Quantum Max Cut on a graph with 5 vertices and 6 edges, with weights

On 5 qubits, hᵢⱼ = (1 − SWAPᵢⱼ)/2 projects on a singlet. Bound the top eigenvalue λ of Σ w hᵢⱼ over the 6 edges:
w = 2 on 3–4
w = 1 on 1–2, 1–4, 2–3, 3–5, 4–5

Bounds are rounded outwards (lower ones down, upper ones up). Percentages come from the printed bounds, and the share of λ that the matching achieves is rounded down.

Any state's score bounds λ from below. A maximum cut, {1,3,5} | {2,4}, misses 3–5, and scores 6/2 as a product state. Singlets on the matching 1–2, 3–4 leave 1/4 on the other edges, and score 3 + 4/4 = 4.

From above, a star of d edges has Σh ≤ (d+1)/2, so the positive parts of 2⟨h⟩ − 1 form a fractional matching. Its dual, yᵢ + yⱼ ≥ w with y = 1 on {2,3,4} (0 elsewhere), gives λ ≤ (7 + 3)/2 = 5.

Squares of Hermitian operators are nonnegative, and expand by h² = h and {hᵢⱼ, hᵢₖ} = (hᵢⱼ + hᵢₖ − hⱼₖ)/2. Images are under (1 2)(3 4).
  (3 − 2(h₁₂ + h₁₄))² = 9 − 6(h₁₂ + h₁₄) − 2h₂₄, weight 23, 2 images
  (4 − 3h₁₂ − 2h₁₄)² = 16 − 12h₁₂ − 9h₁₄ − 3h₂₄, weight 2, 2 images
  (7 − 4h₁₄ − 5h₃₄ − h₄₅)² = 49 − 28h₁₄ − 32.5h₃₄ − 8.5h₄₅ − 10h₁₃ − 2h₁₅ − 2.5h₃₅, weight 6, 2 images
  (3 − 2(h₃₄ + h₃₅ + h₄₅))² = 9 − 6(h₃₄ + h₃₅ + h₄₅), weight 43
The weighted sum is ≥ 0, with constant 2×23×9 + 2×2×16 + 2×6×49 + 43×9 = 1453. Dropping non-edges, each coefficient of −h should reach 324w:
  1–2: 2×23×6 + 2×2×12 = 324
  1–4, 2–3: 23×6 + 2×9 + 6×28 = 324
  3–4: 2×6×32.5 + 43×6 = 648
  3–5, 4–5: 6×2.5 + 6×8.5 + 43×6 = 324
So λ ≤ 1453/324 < 4.4846.

Diagonalization certifies 4.35078 ≤ λ ≤ 4.35079. Measured from the lower end, the stars are 15% off and these squares 3.1%. At level k of a hierarchy, a semidefinite program finds the best sum of squares of degree-k polynomials in Paulis or swaps:
  Pauli level 1 (6 moments): λ ≤ 5.6604, 30% off
  swap level 1 (15 moments): λ ≤ 4.3542, 0.079% off
  Pauli level 2 (15 moments): λ ≤ 4.35079, <0.001% off
  swap level 2 (15 moments): λ ≤ 4.35079, <0.001% off

Uncertified ⟨h⟩ at swap level 1 (in brackets, the top eigenstate), for one edge of each symmetry class: 0.86 (0.85) on 1–2, 0.62 (0.62) on 1–4, 0.84 (0.85) on 3–4, 0.29 (0.28) on 3–5. The relaxation puts 4.028 on the 10 pairs within {1…5}, where a total spin ≥ 1/2 allows (5 − 1)(5 + 3)/8 = 4. That constraint alone gives 4.35079, closing over 99% of the gap.

Total spin 5/2 scores 0. For each lower total spin S, the top eigenvalue, and its bound from swap level 1 with ⟨hS²⟩ = S(S+1)⟨h⟩ imposed:
  S = 3/2, irrep [4,1], dimension 5 − 1 = 4: x/2 ≈ 3.151, where x² − 9x + 17 = 0; bound 3.152
  S = 1/2, irrep [3,2], dimension 10 − 5 = 5: x/2 ≈ 4.351, where x² − 11x + 20 = 0; bound 4.351
Only S = 1/2 has a bound reaching λ.

By the printed squares alone, the matching achieves 4/4.4846 ≥ 89.1% of λ.